Is there a complete gap above band 4 of an orthorhombic lattice with space group Pnma?

An atom in the infinite continuum has H = −∇² + V with

V = 3 cos x cos z + 1.5 sin y sin z + 4 sin x sin y cos z.

The coordinates are the phases bᵢ·r of the cell's reciprocal basis, so ∇² = ∂x² + 1.5∂y² + 2∂z², with energies in units of ħ²b₁²/2m. Reciprocal vectors G = (h, j, l) have integer entries, and |G|² = h² + 1.5j² + 2l². Bound Δ = min E₅(k) − max E₄(k), over the whole Brillouin zone of the primitive cell.

Bounds are rounded outwards (lower ones down, upper ones up), and squared distances are rounded up. Percentages and bounds on Δ come from the printed numbers, unless marked “before rounding” or “by slope”.

Term by term V ≥ −(3×1 + 1.5×1 + 4×1) = −8.5, and subdividing the cell proves V ≥ v = −5.23. Treated as separate oscillators (uncertified), the wells give Δ ≈ 3.1.

well at (in units of π) | per primitive cell | V | curvatures κ | quanta √(2κ) | lowest level
(0.30, 1/2, 1.09) | 4 | −5.22 | 4.79, 5.24, 10.4 | 3.10, 3.24, 4.56 | 0.23

Symmetry and time reversal leave 1/8 of the zone, a polyhedron with corners Γ = (0, 0, 0), X = (1/2, 0, 0), Y = (0, 1/2, 0), Z = (0, 0, 1/2), S = (1/2, 1/2, 0), U = (1/2, 0, 1/2), T = (0, 1/2, 1/2) and R = (1/2, 1/2, 1/2), where |k|² ≤ 9/8. Plane waves up to a cutoff give upper bounds. On the rest H(k) ≥ d(G) = (|G| − |k|max)² − 5.23. If every d exceeds 1.2, subtracting Σ V|G⟩⟨G|V/(d − 1.2) over them (Schur) gives a lower matrix, whose levels below 1.2 are lower bounds at every k. Where a coarse search puts the edges, the two matrices give:

G² up to | waves | least d | E₄ at X | E₅ at Γ
4.5 | 29 | (√5.5 − 1.06)² − 5.23 ≈ −3.6 | ≤ 0.219, no lower bound | ≤ 0.879, no lower bound
9 | 71 | (√9.5 − 1.06)² − 5.23 ≈ −1.1 | ≤ −0.134, no lower bound | ≤ 0.720, no lower bound
15.5 | 149 | (√16 − 1.06)² − 5.23 ≈ 3.4 | [−0.329, −0.287] | [0.633, 0.668]
23.5 | 273 | (√24 − 1.06)² − 5.23 ≈ 9.5 | [−0.2985, −0.2965] | [0.6598, 0.6610]
32.5 | 439 | (√33 − 1.06)² − 5.23 ≈ 16.7 | [−0.297574, −0.297490] | [0.660518, 0.660580]

With 439 waves, the symmetry points and corners (not all listed) show that Δ ≤ 0.661 + 0.298 = 0.959:

k | levels for V = 0 | lower bands, roughly | E₄ | E₅
Γ | 0, 1 (×2), 3/2 (×2) | −1.19, −0.75, −0.38 | [−0.340, −0.339] | [0.660, 0.661]
X | 1/4 (×2), 7/4 (×4) | −1.03, −1.03, −0.30 | [−0.298, −0.297] | [0.832, 0.833]
Y | 3/8 (×2), 11/8 (×4) | −0.89, −0.89, −0.55 | [−0.548, −0.547] | [0.666, 0.667]
Z | 1/2 (×2), 3/2 (×4) | −0.98, −0.98, −0.31 | [−0.315, −0.314] | [0.898, 0.899]
S | 5/8 (×4), 21/8 (×12) | −0.75, −0.75, −0.75 | [−0.750, −0.749] | [1.105, 1.106]

In between, use that H(k) − |k|² is affine in k. Cut the domain into six cells and freeze the four lowest states of each centre. Their top Ritz value is at least E₄ and convex in k, so the corners prove E₄ ≤ 0.197:

corners | top Ritz value there
Γ, Z, T, R | 0.197, −0.035, −0.411, −0.303
Γ, Z, U, R | 0.176, −0.122, −0.166, −0.227
Γ, Y, T, R | 0.191, −0.334, −0.384, −0.330
Γ, Y, S, R | 0.197, −0.345, −0.530, −0.300
Γ, X, U, R | 0.111, −0.062, −0.113, −0.223
Γ, X, S, R | 0.160, −0.029, −0.515, −0.277

For E₅, cut the domain afresh, and in each cell add to the lower matrix a large multiple of the projector on the centre's four lowest states. That has rank four, so the least eigenvalue μ is still at most E₅. For any point c, μ − |k − c|² is concave in k, so its least value at the corners bounds the whole cell. With rounded entries this gives E₅ ≥ 0.212:

corners | μ there | c | squared distance to c | least difference
Γ, Z, T, R | 0.480, 0.677, 0.726, 0.642 | (0.21, 0.21, 0.21) | 0.199, 0.279, 0.339, 0.379 | 0.263
Γ, Z, U, R | 0.594, 0.791, 0.826, 0.597 | (0.25, 0.25, 0.25) | 0.282, 0.282, 0.282, 0.282 | 0.312
Γ, Y, T, R | 0.378, 0.592, 0.765, 0.659 | (0.19, 0.19, 0.19) | 0.163, 0.253, 0.373, 0.433 | 0.215
Γ, Y, S, R | 0.375, 0.499, 0.931, 0.664 | (0.19, 0.19, 0.19) | 0.163, 0.253, 0.313, 0.433 | 0.212
Γ, X, U, R | 0.588, 0.761, 0.822, 0.606 | (0.25, 0.25, 0.25) | 0.282, 0.282, 0.282, 0.282 | 0.306
Γ, X, S, R | 0.469, 0.619, 0.930, 0.656 | (0.21, 0.21, 0.21) | 0.199, 0.239, 0.299, 0.379 | 0.270

Conversely, E₄ ≥ −0.2967 at (7/16, 0, 0) and E₅ ≤ 0.6537 at (0, 7/16, 0), both found by the bisection below, so Δ ≤ 0.9504. The slack is the distance to that, as a share of its size. Now bisect the worst cell repeatedly, each half keeping its parent's bound if that is better. Here the corner values and distances aren't rounded. For comparison, the last column uses only that √(E + 5.23) has slope at most 1 in k, with at least as many cells.

cells | max E₄ ≤ | min E₅ ≥ | Δ ≥ | slack | time | Δ ≥, by slope
6 + 6 | 0.197 | 0.220 | 0.023 | 98% | 0.8 s | −4.588
8 + 8 | 0.191 | 0.274 | 0.083 | 91% | 1.3 s | −4.534
40 + 40 | −0.133 | 0.574 | 0.707 | 26% | 8.3 s | −1.898
200 + 200 | −0.274 | 0.652 | 0.926 | 2.6% | 44 s | −0.687
800 + 200 | −0.2957 | 0.6529 | 0.9486 | 0.19% | 65 s | −0.064

So 0.9486 ≤ Δ ≤ 0.9504, and the gap is complete. Before rounding, the cutoff's uncertainty in the two levels behind the upper bound makes up 7.4% of this interval. The cells that could still hold the edges are too spread out to locate them. The symmetry points and corners alone overestimate Δ by at least 0.66 + 0.297 − 0.9504 = 0.0066. The oscillator estimate is about 3.3 times the gap.

The same proof at other depths gives:

V scaled by | max E₄ | min E₅ | Δ
0.25 | [1.545, 1.547] | [1.222, 1.236] | [−0.325, −0.309]
0.5 | [1.006, 1.013] | [1.178, 1.181] | [0.165, 0.175]
0.75 | [0.384, 0.404] | [0.953, 0.955] | [0.549, 0.571]
1 | [−0.2967, −0.2957] | [0.6529, 0.6537] | [0.9486, 0.9504]

The gap opens between 0.25 and 0.5 times this depth.